Partition function of an Ising spin glass on a 4×4 patch of the triangular lattice

Spins σ = ±1 on sites a to p have H = −ΣJσσ′ over 33 bonds.
J = 1: ae, af, bc, dh, fg, gk, jk, jo, ko, op
J = −1: ab, bg, cd, ch, ef, ei, gh, gl, hl, ij, in
J = 3: cg, ej, fk, kp
J = −3: bf, fj, im, jn, kl, lp, mn, no
Bound ln Z at kT = 4.

Bounds are rounded outwards (lower ones down, upper ones up), and the gaps between them come from the printed numbers.

As a trial state, keep only the tree ab, bf, cg, ch, dh, ej, fj, fk, gk, im, jn, kl, lp, mn, no. Correlations multiply along it, with t₁ = tanh(1/4) = 0.24492 and t₃ = tanh(3/4) = 0.63515, so the other bonds' J⟨σσ⟩ are: ae via bfj, −t₁t₃³; af via b, t₁t₃; bc via fkg, −t₁t₃³; bg via fk, t₁t₃²; cd via h, t₁²; ef via j, t₃²; ei via jnm, t₃⁴; fg via k, t₁t₃; gh via c, t₁t₃; gl via k, t₁t₃; hl via cgk, −t₁²t₃²; ij via mn, t₃³; in via m, −t₃²; jk via f, −t₃²; jo via n, t₃²; ko via fjn, −t₃⁴; kp via l, 3t₃²; op via njfkl, −t₃⁶. Gibbs–Bogoliubov adds (t₁² + 4t₁t₃ + 3t₃² + t₁t₃² + t₃³ − t₁²t₃² − 2t₁t₃³ − t₃⁶)/T to 16 ln 2 + 4 ln cosh(1/4) + 11 ln cosh(3/4), so ln Z ≥ 14.563. Retuning the tree's correlations gives 14.829, with gk moving most, to 0.54.

If a random tree contains each bond with probability ρ, then H is the mean of tree models with couplings J/ρ, and convexity bounds ln Z from above. With the three trees
ae, bc, bf, cd, ef, ej, gk, hl, im, in, jo, ko, kp, lp, no
ab, bg, cg, dh, ei, fj, gh, gl, ij, jk, jn, kl, kp, mn, op
af, bf, cd, cg, ch, ej, fg, fj, fk, im, jn, kl, lp, mn, no
equally likely, ln Z ≤ 16 ln 2 + (20/3) ln cosh(3/4) + (22/3) ln cosh(9/8) + (2/3) ln cosh(3/8) + (1/3) ln cosh(9/4) ≤ 17.283. Weighting all spanning trees by Π|J| makes ρ = |J| times the effective resistance: it runs from about 0.24 on jk to about 0.70 on im. The unrounded values give 17.369.

Any n sites can hold Σρ ≤ n − 1, and within that limit the best ρ evens out |J|/ρ. Taking the densest part each time, and then contracting it, gives kl, kp, lp, with Σ|J| = 9 for two tree bonds; then ef, ei, ej, fj, fk, ij, im, in, jk, jn, jo, ko, mn, no, op, with Σ|J| = 29 for seven tree bonds; then bc, bf, bg, cg, fg, gk, gl, with Σ|J| = 11 for three tree bonds; then ab, ae, af, ch, gh, hl, with Σ|J| = 6 for two tree bonds; then cd, dh, with Σ|J| = 2 for one tree bond. So ln Z ≤ 16 ln 2 + 2 ln cosh(9/8) + 7 ln cosh(29/28) + 3 ln cosh(11/12) + 2 ln cosh(3/4) + ln cosh(1/2) ≤ 17.136, whatever the signs.

Splitting Z by the relative signs of some spins merges them into one, which feels the sum of their fields. Each line bounds one branch's ln Z with its own best ρ, after any constant ΣJσσ′/T among the merged spins.
j = k: field 3e + g − i − 3l − 3n + 2o + 3p; 1/4 + 15 ln 2 + 4 ln cosh(9/8) + 3 ln cosh(1) + 6 ln cosh(3/4) + ln cosh(1/2) ≤ 15.747
j = −k: field 3e − 6f − g − i + 3l − 3n − 3p; −1/4 + 15 ln 2 + ln cosh(3/2) + 2 ln cosh(9/8) + 5 ln cosh(1) + 3 ln cosh(11/12) + 2 ln cosh(3/4) + ln cosh(1/2) ≤ 15.988
j = k = n: field 3e + g − 2i − 3l − 3m − o + 3p; −1/2 + 14 ln 2 + 2 ln cosh(9/8) + 3 ln cosh(1) + 6 ln cosh(3/4) + 2 ln cosh(1/2) ≤ 13.360
j = k = −n: field 3e + g − 3l + 3m + 5o + 3p; 1 + 14 ln 2 + 3 ln cosh(5/4) + 3 ln cosh(5/6) + 6 ln cosh(3/4) + ln cosh(1/2) ≤ 15.221
j = −k = n: field 3e − 6f − g − 2i + 3l − 3m − 3o − 3p; −1 + 14 ln 2 + ln cosh(3/2) + 2 ln cosh(9/8) + 3 ln cosh(13/12) + ln cosh(1) + 3 ln cosh(11/12) + 2 ln cosh(3/4) + ln cosh(1/2) ≤ 14.306
j = −k = −n: field 3e − 6f − g + 3l + 3m + 3o − 3p; 1/2 + 14 ln 2 + ln cosh(3/2) + 2 ln cosh(9/8) + 2 ln cosh(1) + 3 ln cosh(11/12) + 2 ln cosh(7/8) + 2 ln cosh(3/4) + ln cosh(1/2) ≤ 15.428
The table sums Z over these branches and those of further splits, giving each its own retuned tree for the lower bound. The spins are picked greedily for the upper bound, in an untimed search. Gaps are relative to ln Z − 16 ln 2, which by enumeration is 4.086.
spins merged | ln Z ≥ | ln Z ≤ | gap | time
jk | 14.942 | 16.568 | 40% | 0.2 s
jkn | 14.994 | 16.246 | 31% | 0.3 s
jknp | 15.032 | 16.038 | 25% | 0.5 s
jknpi | 15.067 | 15.876 | 20% | 0.8 s
jknpih | 15.081 | 15.813 | 18% | 2 s
jknpihg | 15.118 | 15.708 | 14% | 3 s
jknpihgc | 15.149 | 15.411 | 6.4% | 4 s

Of 18 rings of 3 bonds, aef, bcg, fjk, ghl, ijn and imn are frustrated; of 21 rings of 4 bonds, 11 are frustrated. Enumeration gives the levels −43 (×4), −41 (×6), −39 (×26), −37 (×24), … and ln Z = 15.176. Bethe's choice ρ = 1 gives 14.839, which the bounds already show to be too low. At other temperatures, without branching, ln Z is bounded as follows.
T | tree ≥ | exact | reweighted ≤
16 | 11.30 | 11.35 | 11.53
8 | 11.99 | 12.15 | 12.77
2 | 23.66 | 24.10 | 29.63
1 | 44.47 | 44.68 | 57.73